Bottom of the lowest band, from local energies, in a hexagonal lattice with plane group p31m

A particle in the infinite continuum has H = −∇² + V, where

V = −0.1 C₁ + 0.2 C₂ + 0.2 C₃
C₁ = cos(2x − y) + cos(x − 2y) + cos(x + y)
C₂ = sin(2x − y) − sin(x − 2y) − sin(x + y)
C₃ = cos 2x + cos 2y + cos(2x − 2y)

The coordinates are the phases bᵢ·r of the cell's reciprocal basis, so ∇² = ∂x² + ∂x∂y + ∂y², with energies in units of ħ²b₁²/2m. Reciprocal vectors G = (h, j) have integer entries, and |G|² = h² + hj + j². Bound the least energy E₀, which is measured from V's mean.

Bounds are rounded outwards (lower ones down, upper ones up). Percentages come from the printed numbers.

Term by term V ≥ −(0.1×3 + 0.2×3 + 0.2×3) = −1.5, and subdividing the cell proves V ≥ v = −0.601. To improve on E₀ ≥ −0.601, write H = (∇ + ∇S)†·(∇ + ∇S) + ε, with S real and periodic. Here ε = V + ∇²S − |∇S|² is the local energy of exp(−S). The first term is nonnegative and annihilates exp(−S), so min ε ≤ E₀ ≤ max ε (Barta).

Build S from C₁, C₂ and C₃. Each symmetrized wave C below has −∇²C = tC, so its coefficient in ∇Cᵢ·∇Cⱼ is that in CᵢCⱼ times (tᵢ + tⱼ − t)/2.

wave | t | size at most
C₁ | 3 | 3
C₂ | 3 | 3
C₃ | 4 | 3
C₄ = cos x + cos y + cos(x − y) | 1 | 3
C₅ = cos(3x − 2y) + cos(3x − y) + cos(2x − 3y) + cos(2x + y) + cos(x − 3y) + cos(x + 2y) | 7 | 6
C₆ = sin(3x − 2y) + sin(3x − y) − sin(2x − 3y) − sin(2x + y) − sin(x − 3y) − sin(x + 2y) | 7 | 6
C₇ = cos 3x + cos 3y + cos(3x − 3y) | 9 | 3
C₈ = cos(4x − 2y) + cos(2x − 4y) + cos(2x + 2y) | 12 | 3
C₉ = sin(4x − 2y) − sin(2x − 4y) − sin(2x + 2y) | 12 | 3
C₁₀ = cos(4x − 3y) + cos(4x − y) + cos(3x − 4y) + cos(3x + y) + cos(x − 4y) + cos(x + 3y) | 13 | 6
C₁₁ = sin(4x − 3y) + sin(4x − y) − sin(3x − 4y) − sin(3x + y) − sin(x − 4y) − sin(x + 3y) | 13 | 6
C₁₂ = cos 4x + cos 4y + cos(4x − 4y) | 16 | 3

C₁² = 3/2 + C₁ + C₇ + (1/2) C₈, so |∇C₁|² = 9/2 + (3/2) C₁ − (3/2) C₇ − (3/2) C₈
C₁C₂ = −C₂ + (1/2) C₉, so ∇C₁·∇C₂ = −(3/2) C₂ − (3/2) C₉
C₁C₃ = C₄ + (1/2) C₅ + (1/2) C₁₀, so ∇C₁·∇C₃ = 3 C₄ − (3/2) C₁₀
C₂² = 3/2 − C₁ + C₇ − (1/2) C₈, so |∇C₂|² = 9/2 − (3/2) C₁ − (3/2) C₇ + (3/2) C₈
C₂C₃ = −(1/2) C₆ + (1/2) C₁₁, so ∇C₂·∇C₃ = −(3/2) C₁₁
C₃² = 3/2 + C₃ + C₈ + (1/2) C₁₂, so |∇C₃|² = 6 + 2 C₃ − 2 C₈ − 2 C₁₂

For S = s₁C₁ + s₂C₂ + s₃C₃, ε has mean −4.5 s₁² − 4.5 s₂² − 6 s₃², and its terms include C₁ times −0.1 − 3 s₁ − 1.5 s₁² + 1.5 s₂², C₂ times 0.2 − 3 s₂ + 3 s₁s₂ and C₃ times 0.2 − 4 s₃ − 2 s₃².

The coefficients −1/30, 1/15 and 0.05 would make ∇²S cancel V. Tuned for a term-by-term estimate, S = −0.032 C₁ + 0.064 C₂ + 0.049 C₃ gives
ε = −0.037446 + 0.000608 C₁ + 0.001856 C₂ − 0.000802 C₃ + 0.009408 C₄ + 0.00768 C₇ + 0.000194 C₈ − 0.006144 C₉ − 0.004704 C₁₀ + 0.009408 C₁₁ + 0.004802 C₁₂.
The waves add up to at most 0.17916 in size, so E₀ ≥ −0.2167.

Tuned for the true minimum, S = −0.032 C₁ + 0.059 C₂ + 0.044 C₃ gives
ε = −0.0318885 − 0.0003145 C₁ + 0.017336 C₂ + 0.020128 C₃ + 0.008448 C₄ + 0.0067575 C₇ + 0.0001865 C₈ − 0.005664 C₉ − 0.004224 C₁₀ + 0.007788 C₁₁ + 0.003872 C₁₂.
At (0, π/2), ε ≈ −0.0682, and subdivision proves −0.0747 ≤ ε ≤ 0.096 everywhere.

Since min ε is concave in S, it can be maximized numerically, and then proved by subdivision. The listed waves join S in order of their terms' sizes in the last ε above. The shortfall is measured from the upper end of −0.03749487 ≤ E₀ ≤ −0.03749486, which Ritz's method and a Schur complement give in 490 fully symmetric functions (the ground state is positive, so it has that symmetry).

waves in S | rounded coefficients of C₁, C₂, C₃ | E₀ ≥ | relative shortfall | time
C₁, C₂ and C₃ | −0.033, 0.059, 0.044 | −0.0739 | 97% | 38 ms
+ C₄, C₁₁ | −0.029, 0.060, 0.048 | −0.0667 | 78% | 42 ms
+ C₇, C₉, C₁₀ | −0.032, 0.064, 0.048 | −0.0456 | 22% | 46 ms
+ C₅, C₆, C₈, C₁₂ | −0.032, 0.064, 0.049 | −0.0396 | 5.6% | 59 ms
+ 12 more from the previous row's ε | −0.032, 0.064, 0.049 | −0.03763 | 0.36% | 0.2 s
+ 24 more from the previous row's ε | −0.032, 0.064, 0.049 | −0.0374995 | 0.012% | 1.6 s

The dual of the first row minimizes the energy over densities subject only to the uncertainty relation ⟨−∇²⟩ ≥ (9/4) ⟨C₁⟩²/⟨9/2 + (3/2) C₁ − (3/2) C₇ − (3/2) C₈⟩ and those for other mixtures of C₁, C₂ and C₃. These means are uncertified:

mean of | relaxed density | ground state
C₁ | 0.34 | 0.09
C₂ | −0.22 | −0.18
C₃ | −0.28 | −0.14
−∇² | 0.062 | 0.035

Second-order perturbation theory gives −0.1²×(3/2)/3 − 0.2²×(3/2)/3 − 0.2²×(3/2)/4 ≈ −0.04000, which is provably too low, by about 6.7% of |E₀|.